Order of two Bloch levels at R in a tetragonal lattice with space group P4₂/mnm

A particle in the infinite continuum has H = −∇² + V, with

V = 0.2 C₁ + 0.2 C₂ + 0.2 C₃
C₁ = cos x cos z + cos y cos z
C₂ = sin x sin y cos z
C₃ = sin 2x sin y + sin x sin 2y

The coordinates are the phases bᵢ·r of the cell's reciprocal basis, so ∇² = ∂x² + ∂y² + 0.75∂z², with energies in units of ħ²b₁²/2m. Reciprocal vectors G = (h, j, l) have integer entries, and |G|² = h² + j² + 0.75l².

At Bloch vector k = (1/2, 0, 1/2), sector A is even under (x, y, z) → (−x, −y, −z), and odd under (x + π, −y + π, z + π). Sector B is odd under (x + π, −y + π, z + π) and (−x, −y, −z). Bound their lowest levels, E_A and E_B, and Δ = E_B − E_A.

Bounds are rounded outwards (lower ones down, upper ones up), and each term in a sum's upper bound is rounded up. Percentages, and bounds on Δ for this V, come from the printed numbers.

Term by term V ≥ −(0.2×2 + 0.2×1 + 0.2×2) = −1, and subdividing the cell proves V ≥ v = −0.479.

Sector A has symmetrized waves of kinetic energy 0.4375, 1.4375, 1.4375, …, of which 13 are needed.

function | kinetic energy t | mean square
f₁ = cos(x/2 + z/2) | 0.4375 | 1/2
f₂ = sin(x/2 + z/2) sin y | 1.4375 | 1/4
f₃ = cos(x/2 − z/2) cos y | 1.4375 | 1/4
f₄ = cos(x/2 − 3z/2) | 1.9375 | 1/2
f₅ = cos(3x/2 − z/2) | 2.4375 | 1/2
f₆ = cos(x/2 + 3z/2) cos y | 2.9375 | 1/4
f₇ = sin(x/2 − 3z/2) sin y | 2.9375 | 1/4
f₈ = sin(3x/2 − z/2) sin y | 3.4375 | 1/4
f₉ = cos(3x/2 + 3z/2) | 3.9375 | 1/2
f₁₀ = sin(x/2 − z/2) sin 2y | 4.4375 | 1/4
f₁₁ = sin(3x/2 + 3z/2) sin y | 4.9375 | 1/4
f₁₂ = sin(3x/2 + z/2) sin 2y | 6.4375 | 1/4
f₁₃ = sin(5x/2 + z/2) sin y | 7.4375 | 1/4

C₁f₁ = (1/4) f₁ + (1/2) f₃ + (1/4) f₄ + (1/4) f₅ + (1/2) f₆ + (1/4) f₉
C₂f₁ = (1/4) f₂ + (1/4) f₇ + (1/4) f₈ + (1/4) f₁₁
C₃f₁ = (1/2) f₈ + (1/2) f₁₀ + (1/2) f₁₂ + (1/2) f₁₃
Vf₁ = 0.05 f₁ + 0.05 f₂ + 0.1 f₃ + 0.05 f₄ + 0.05 f₅ + 0.1 f₆ + 0.05 f₇ + 0.15 f₈ + 0.05 f₉ + 0.1 f₁₀ + 0.05 f₁₁ + 0.1 f₁₂ + 0.1 f₁₃

So f₁ has energy θ = 0.4375 + 0.05 = 0.4875, and squared couplings (after normalization) w₂ = 0.05²/2 = 0.00125, w₃ = 0.1²/2 = 0.005, w₄ = 0.05² = 0.0025, w₅ = 0.05² = 0.0025, w₆ = 0.1²/2 = 0.005, w₇ = 0.05²/2 = 0.00125, w₈ = 0.15²/2 = 0.01125, w₉ = 0.05² = 0.0025, w₁₀ = 0.1²/2 = 0.005, w₁₁ = 0.05²/2 = 0.00125, w₁₂ = 0.1²/2 = 0.005 and w₁₃ = 0.1²/2 = 0.005. Orthogonal to f₁, H ≥ t + v ≥ 1.4375 − 0.479 = 0.9585. By the Schur complement, any E below 0.9585 with Σ w/(t + v − E) ≤ θ − E is a lower bound. At E = 0.458 the sum is 0.00625/0.5005 + 0.0025/1.0005 + 0.0025/1.5005 + 0.00625/2.0005 + 0.01125/2.5005 + 0.0025/3.0005 + 0.005/3.5005 + 0.00125/4.0005 + 0.005/5.5005 + 0.005/6.5005 ≤ 0.0125 + 0.0025 + 0.0017 + 0.0032 + 0.0045 + 0.0009 + 0.0015 + 0.0004 + 0.0010 + 0.0008 = 0.0290, and θ − E = 0.0295, so E_A ≥ 0.458. Temple's inequality, with variance Σw = 0.0475 and the second level at least 0.9585, gives 0.4875 − 0.0475/0.471 ≥ 0.386. V averages 0.05 in f₃, so f₁ + u f₃ has energy (0.4875 + 0.1 u + 0.74375 u²)/(1 + 0.5 u²), and u = −0.1 gives E_A ≤ 0.483.

Sector B starts at t = 0.4375, 1.4375, 1.4375, …, of which 13 are needed.

function | t | mean square
g₁ = sin(x/2 + z/2) | 0.4375 | 1/2
g₂ = cos(x/2 + z/2) sin y | 1.4375 | 1/4
g₃ = sin(x/2 − z/2) cos y | 1.4375 | 1/4
g₄ = sin(x/2 − 3z/2) | 1.9375 | 1/2
g₅ = sin(3x/2 − z/2) | 2.4375 | 1/2
g₆ = sin(x/2 + 3z/2) cos y | 2.9375 | 1/4
g₇ = cos(x/2 − 3z/2) sin y | 2.9375 | 1/4
g₈ = cos(3x/2 − z/2) sin y | 3.4375 | 1/4
g₉ = sin(3x/2 + 3z/2) | 3.9375 | 1/2
g₁₀ = cos(x/2 − z/2) sin 2y | 4.4375 | 1/4
g₁₁ = cos(3x/2 + 3z/2) sin y | 4.9375 | 1/4
g₁₂ = cos(3x/2 + z/2) sin 2y | 6.4375 | 1/4
g₁₃ = cos(5x/2 + z/2) sin y | 7.4375 | 1/4

C₁g₁ = −(1/4) g₁ + (1/2) g₃ − (1/4) g₄ + (1/4) g₅ + (1/2) g₆ + (1/4) g₉
C₂g₁ = (1/4) g₂ + (1/4) g₇ − (1/4) g₈ − (1/4) g₁₁
C₃g₁ = (1/2) g₈ + (1/2) g₁₀ − (1/2) g₁₂ − (1/2) g₁₃
Vg₁ = −0.05 g₁ + 0.05 g₂ + 0.1 g₃ − 0.05 g₄ + 0.05 g₅ + 0.1 g₆ + 0.05 g₇ + 0.05 g₈ + 0.05 g₉ + 0.1 g₁₀ − 0.05 g₁₁ − 0.1 g₁₂ − 0.1 g₁₃

Here θ = 0.4375 − 0.05 = 0.3875, and w₂ = 0.05²/2 = 0.00125, w₃ = 0.1²/2 = 0.005, w₄ = 0.05² = 0.0025, w₅ = 0.05² = 0.0025, w₆ = 0.1²/2 = 0.005, w₇ = 0.05²/2 = 0.00125, w₈ = 0.05²/2 = 0.00125, w₉ = 0.05² = 0.0025, w₁₀ = 0.1²/2 = 0.005, w₁₁ = 0.05²/2 = 0.00125, w₁₂ = 0.1²/2 = 0.005 and w₁₃ = 0.1²/2 = 0.005. E must stay below 1.4375 − 0.479 = 0.9585. At E = 0.365 the sum is 0.00625/0.5935 + 0.0025/1.0935 + 0.0025/1.5935 + 0.00625/2.0935 + 0.00125/2.5935 + 0.0025/3.0935 + 0.005/3.5935 + 0.00125/4.0935 + 0.005/5.5935 + 0.005/6.5935 ≤ 0.0106 + 0.0023 + 0.0016 + 0.0030 + 0.0005 + 0.0009 + 0.0014 + 0.0004 + 0.0009 + 0.0008 = 0.0224, and θ − E = 0.0225, so E_B ≥ 0.365. Temple's inequality, with variance Σw = 0.0375, gives 0.3875 − 0.0375/0.571 ≥ 0.321. V averages −0.05 in g₃, so g₁ + u g₃ has energy (0.3875 + 0.1 u + 0.69375 u²)/(1 + 0.5 u²), and u = −0.1 gives E_B ≤ 0.383.

So far −0.118 ≤ Δ ≤ −0.075, which already puts B lower. Now let P project on a sector's n functions of least kinetic energy, listed above or not. Ritz's upper bound ignores the rest. Schur's lower bound keeps the couplings to them, but lowers V to −0.479 among them. Aronszajn's lowers W = V + 0.479 ≥ 0 to WP(PWP)⁻¹PW, and also bounds the second level, which Temple's inequality needs.

sector | n | Ritz (upper) | Schur | Aronszajn | Temple | (upper − best lower)/splitting | time
A | 1 | 0.488 | 0.458 | 0.460 | 0.386 | 29% | 4 ms
A | 3 | 0.482 | 0.466 | 0.467 | 0.438 | 15% | 4 ms
A | 7 | 0.4766 | 0.4686 | 0.4688 | 0.4458 | 8.0% | 5 ms
A | 19 | 0.4712 | 0.4697 | 0.4697 | 0.4614 | 1.5% | 6 ms
A | 46 | 0.4698291 | 0.4698238 | 0.4698239 | 0.4697579 | 0.0053% | 12 ms
A | 105 | 0.46982420 | 0.46982410 | 0.46982410 | 0.46982209 | 0.00010% | 33 ms
B | 1 | 0.388 | 0.365 | 0.366 | 0.321 | 22% | 4 ms
B | 3 | 0.382 | 0.369 | 0.370 | 0.348 | 12% | 5 ms
B | 7 | 0.3760 | 0.3715 | 0.3716 | 0.3565 | 4.5% | 5 ms
B | 19 | 0.3736 | 0.3718 | 0.3719 | 0.3631 | 1.7% | 6 ms
B | 46 | 0.3720137 | 0.3720085 | 0.3720085 | 0.3719529 | 0.0053% | 12 ms
B | 105 | 0.37200884 | 0.37200872 | 0.37200872 | 0.37200653 | 0.00012% | 31 ms

Hence −0.09781548 ≤ Δ ≤ −0.09781526, and B is lower. Among all the levels at this k (uncertified), E_A is shared by bands 3 and 4 and E_B is shared by bands 1 and 2.

First-order perturbation theory gives Δ = −0.1. Second order gives 0.4875 − 0.00625/1 − 0.0025/1.5 − 0.0025/2 − 0.00625/2.5 − 0.01125/3 − 0.0025/3.5 − 0.005/4 − 0.00125/4.5 − 0.005/6 − 0.005/7 ≈ 0.46829 for A, which is provably too low, by about 1.6% of |Δ|. For B it gives 0.3875 − 0.00625/1 − 0.0025/1.5 − 0.0025/2 − 0.00625/2.5 − 0.00125/3 − 0.0025/3.5 − 0.005/4 − 0.00125/4.5 − 0.005/6 − 0.005/7 ≈ 0.37163, which is provably too low, by about 0.39% of |Δ|.

With λV in place of V, the two unrounded second-order sums predict Δ ≈ −0.1 λ + 0.003333 λ².

λ | predicted | certified Δ
−1 | 0.103 | [0.104, 0.105]
0.25 | −0.0248 | [−0.0249, −0.0248]
0.5 | −0.0492 | [−0.0494, −0.0493]
1 | −0.0967 | [−0.0979, −0.0978]
2 | −0.187 | [−0.196, −0.195]
4 | −0.347 | [−0.410, −0.409]